Relaxation rate of a facilitated spin chain

In equilibrium the sites of an infinite chain independently hold 0 or 1, with probabilities 1/5 and 4/5. Site i is redrawn at rate 1 if at least one of the sets {i − 1, i + 1}, {i − 1, i + 2}, {i − 1, i + 3} and {i + 1, i + 3} holds only 1's, and is frozen otherwise. Bound the generator's gap Δ.

All bounds are rounded outwards (lower ones down, upper ones up). The percentage width comes from the printed bounds, as does the percentage after “at least”, which is rounded down.

Minus the generator is H = Σhᵢ, where hᵢ = g(1 − average over site i), and the rate g depends on the context, which is written with a dot for that site. A site with 111 on its right is always mobile, so that string can spread to free any site, and only constants are invariant.

On 2 free sites (in parentheses) between fixed ones, the nonzero blocks of H are
0(00,01)101 (and 4 more with this spectrum): [[4,−4], [−1,1]]/5, eigenvalues 0, 1
0(00,01,10,11)111 (and 4 more with this spectrum): [[4,−4,0,0], [−1,5,0,−4], [0,0,4,−4], [0,−1,−1,2]]/5, characteristic polynomial x(x − 1)(5x² − 10x + 4), eigenvalues 0, (5 − √5)/5, 1, (5 + √5)/5
0(01,10,11)010 (and 3 more with this spectrum): [[4,0,−4], [0,4,−4], [−1,−1,2]]/5, eigenvalues 0, 4/5, 6/5
1(00,01,10,11)101 (and 1 more with this spectrum): [[8,−4,−4,0], [−1,5,0,−4], [−1,0,5,−4], [0,−1,−1,2]]/5, eigenvalues 0, 1 (×2), 2

On 3 free sites, the slowest blocks of H are
0(000,001,010,011,100,101,110,111)111 (and 1 more with this spectrum): [[4,−4,0,0,0,0,0,0], [−1,5,0,−4,0,0,0,0], [0,0,8,−4,0,0,−4,0], [0,−1,−1,6,0,0,0,−4], [0,0,0,0,8,−4,−4,0], [0,0,0,0,−1,5,0,−4], [0,0,−1,0,−1,0,6,−4], [0,0,0,−1,0,−1,−1,3]]/5, characteristic polynomial x(x − 1)(625x⁶ − 5000x⁵ + 15975x⁴ − 25940x³ + 22400x² − 9640x + 1584), eigenvalues 0, 0.420, 0.852, 1, 1.14, …
1(000,001,010,011,100,101,110,111)100: [[4,0,0,0,−4,0,0,0], [0,4,0,0,0,−4,0,0], [0,0,8,−4,0,0,−4,0], [0,0,−1,5,0,0,0,−4], [−1,0,0,0,5,0,−4,0], [0,−1,0,0,0,5,0,−4], [0,0,−1,0,−1,0,6,−4], [0,0,0,−1,0,−1,−1,3]]/5, characteristic polynomial x(x − 1)²(5x² − 10x + 4)(25x³ − 100x² + 115x − 32), eigenvalues 0, 0.409, (5 − √5)/5, 1 (×2), (5 + √5)/5, …

Upper bounds. A test function Σₓe^(ikx)uₓ gives Δ ≤ f/S, its Dirichlet form over its variance, per site. Below, [w] is 1 where the string w occurs and 0 elsewhere. For u = [000000] at k = 0, f sums probability × rate × |change|² over one direction of each move that contributes: 00000(1→0)101 64/1953125 × 1/5 × 1; 00000(1→0)111 256/1953125 × 1/5 × 1. S is the Fourier sum of the covariances at all distances, and both come from unrounded values. The best few distinct bounds from each length of string, with k the best multiple of π/2 or π/3 for each u:
u | mean | covariance at distance 0, 1, … | k | S | f | Δ ≤
[0] | 1/5 | 4/25 | 0 | 4/25 | 2304/15625 | 576/625
[00] | 1/25 | 24/625, 4/625 | 0 | 32/625 | 704/15625 | 22/25
[01] | 4/25 | 84/625, −16/625 | π | 116/625 | 576/3125 | 144/145
[000] | 1/125 | 124/15625, 24/15625, 4/15625 | 0 | 36/3125 | 128/15625 | 32/45
[101] | 16/125 | 0.112, −256/15625, 64/15625 | π | 2384/15625 | 2176/15625 | 136/149
[0000] | 1/625 | 0.00160, 0.000317, 24/390625, 4/390625 | 0 | 928/390625 | 64/78125 | 10/29
[00000] | 1/3125 | 0.000320, 0.0000639, 0.0000127, 2.46×10⁻⁶, … | 0 | 0.000479 | 64/390625 | 0.343
[000000] | 1/15625 | 0.0000640, 0.0000128, 2.56×10⁻⁶, 5.08×10⁻⁷, … | 0 | 23424/244140625 | 64/1953125 | 125/366
Optimizing u on 2, 3, 7, 9 sites (2, 4, 64, 256 parameters, 0.2 s) gives Δ ≤ 0.818, 0.618, 0.215, 0.192 at k = 0.

Lower bounds. Let εₘ be the least nonzero level of m consecutive terms with the worst fixed boundary. Terms more than 3 apart commute, so their products are ≥ 0, and ‖h‖ ≤ 1. Squaring the block and adding its translates, as Knabe did, then gives Δ ≥ (mεₘ − 3²)/(m − 3), which no length below makes positive. More flexibly, a semidefinite program makes Σᵢⱼhᵢhⱼ/(m − |i − j|) − γΣhᵢ/m + Y⊗1 − 1⊗Y ≥ 0 on the block, where Y acts on the excited states of m − 1 terms, within each class of strings that they connect. Over all translates Y cancels and only distant products are missing, so H² ≥ γH and Δ ≥ γ.
m | largest matrix | εₘ ≥ | that boundary | unknowns in Y | γ | seconds
4 | 16 | 0.3275 | 0…111 | 279 | 0.0510 | 0.1
5 | 32 | 0.2675 | 0…111 | 1311 | 0.137 | 1
6 | 64 | 0.2333 | 0…110 | 5629 | 0.156 | 41
7 | 128 | 0.2132 | 0…110 | – | not run | 0.2
8 | 256 | 0.2004 | 0…110 | – | not run | 0.6

What mattered at m = 5. Each version of that inequality is limited by a worst block state (uncertified), whose products at distance 0, 1, … add up to about the best γ, in units of its energy. With Y = 0 it has 27, 30, 7, 21, 15% of its energy on successive terms, whereas Y forces equal shares.
version | % of its energy in the leading contexts | products by distance | γ
Y = 0 | 0·111: 52, 1·110: 18, 1·101: 12, 0·101: 8, the rest: 10 | 1.000, −0.450, 0.066, −0.925, 0.008 | none
no products beyond distance 3 | 0·111: 69, 1·111: 8, 0·101: 7, 1·001: 5, the rest: 11 | 1.0000, −0.5873, 0.0514, −0.3747 | 0.0893
full | 0·111: 76, 0·101: 7, 1·111: 7, 1·001: 4, the rest: 6 | 1.000, −0.584, 0.056, −0.351, 0.016 | 0.137

So 0.156 ≤ Δ ≤ 0.192, a width of 19% of the upper bound. The level ε₈ exceeds Δ by at least 4.3%.